Lower bounds from spin-reflection positivity for a hexagonal antiprism in the attractive Hubbard model

The 12 sites have one orbital each, and the 24 bonds are 1–2–…–12, 1–3, 1–11, 1–12, 2–4, 2–12, 3–5, 4–6, 5–7, 6–8, 7–9, 8–10, 9–11 and 10–12. The Hamiltonian is H = −t Σ hᵢⱼ + U Σ nᵢ↑nᵢ↓, where hᵢⱼ = Σσ (c†ᵢσ cⱼσ + h.c.) hops along a bond. Here t = 1 and U = −4, so energies are in units of t.

E(N) is the lowest energy of this finite lattice model with N electrons. We certify E(12) and its even neighbours.

Bounds are rounded outwards (lower ones down, upper ones up), unless marked ≈. Differences and percentages come from the printed numbers, and errors marked < are rounded up.

Every multiplet of 12 electrons has a state with six of each spin. Its amplitudes form a 924×924 matrix W, indexed by the up and down occupations a and b. H acts as L(W) = TW + WT + D∘W, where T is the one-body operator for six spinless fermions, ∘ multiplies entries and D(a, b) = −4a·b. So D is minus a Gram matrix.

Replacing a Hermitian W by |W| can't raise that term and changes no other, so some lowest state has W₀ ⪰ 0 (Lieb). If W ≻ 0 and L(W) ⪰ eW, then E(12) tr(W₀W) = tr(W₀L(W)) ≥ e tr(W₀W). This matrix form of Barta's bound needs only 924×924 factorizations for 853,776 amplitudes. The one-electron levels are −4, −2.732 (twice), 0 (three times), 0.732 (twice) and 2 (four times). W = 1 has L(W) = 2T − 24, so the lowest six give e ≈ 2×(−9.464) − 24 = −42.928. The best determinant found gives −32.01196 and a converged Lanczos vector −34.13050. Errors below are measured from the latter, as shares of the correlation energy between the two, 2.11854.

The matrix exp(−βT) is a number-projected BCS state, and multiplying its entries by exp(−gD), a Gutzwiller factor, keeps it positive. With tr W² = 1 and δ = 10⁻⁷ added to the diagonal, the largest e and the Rayleigh quotient bracket E(12) (a dash is below −100):

β | g = 0 | g = 0.05 | g = 0.1 | g = 0.2 | g = 0.3
0.3 | [−36.3, −32.9] | [−37.0, −32.3] | [−37.7, −31.5] | [−39.0, −29.6] | [−40.0, −28.0]
0.5 | [−77, −33.58] | [−35.5, −33.67] | [−36.0, −33.30] | [−37.5, −31.7] | [−38.8, −29.7]
0.7 | [–, −33.31] | [−48, −33.86] | [−35.01, −33.88] | [−36.5, −32.7] | [−37.9, −30.8]
1.5 | [–, −32.1] | [−73, −33.26] | [−43.5, −33.87] | [−37.3, −33.60] | [−37.1, −32.0]
3 | [–, −31.3] | [−88, −32.5] | [−56, −33.27] | [−48, −33.41] | [−47, −32.2]
10 | [–, −30.9] | [–, −32.0] | [–, −32.8] | [–, −33.0] | [–, −32.0]

The best lower bound here, at β = 0.7 and g = 0.1, errs by 42%, and the best upper bound, at the same point, by 12%. Lanczos vectors grown from W = 1 needn't be positive, so δ is tuned for their lower bounds.

steps | least eigenvalue of W | δ | E(12) ≥ | error | E(12) ≤ | error
4 | −0.02 | 0.03 | −37.25 | 147% | −33.134 | 47%
8 | −0.004 | 0.03 | −36.15 | 95% | −34.045 | 4.0%
12 | −0.001 | 0.003 | −34.63 | 24% | −34.118 | 0.59%
16 | −9×10⁻⁵ | 0.001 | −34.46 | 16% | −34.1293 | 0.057%
24 | 10⁻⁴ | 10⁻⁴ | −34.151 | 0.97% | −34.13050 | <0.0005%
32 | 10⁻⁴ | 3×10⁻⁶ | −34.13149 | 0.047% | −34.13050 | <0.0005%

After 79 Lanczos steps, W's eigenvalues begin 0.518, 0.261, 0.261, 0.229 and 0.229. With δ = 10⁻⁷ it proves −34.13052 ≤ E(12) ≤ −34.13050, in 6.6 s. Other sectors go the same way.

N | size of W | free electrons | E(N) ≥ | E(N) ≤ | E(N) − E(N − 2)
6 | 220 | −18.928 | −23.1128 | −23.1127 | –
8 | 495 | −18.928 | −27.0877 | −27.0876 | [−3.9750, −3.9748]
10 | 792 | −18.928 | −30.7309 | −30.7308 | [−3.6433, −3.6431]
12 | 924 | −18.928 | −34.1306 | −34.1305 | [−3.3998, −3.3996]
14 | 792 | −17.464 | −37.2334 | −37.2333 | [−3.1029, −3.1027]
16 | 495 | −16.000 | −40.0238 | −40.0237 | [−2.7905, −2.7903]

So at N = 12 the next pair costs 0.2967 to 0.2971 more than the last, against 1.464 for free electrons.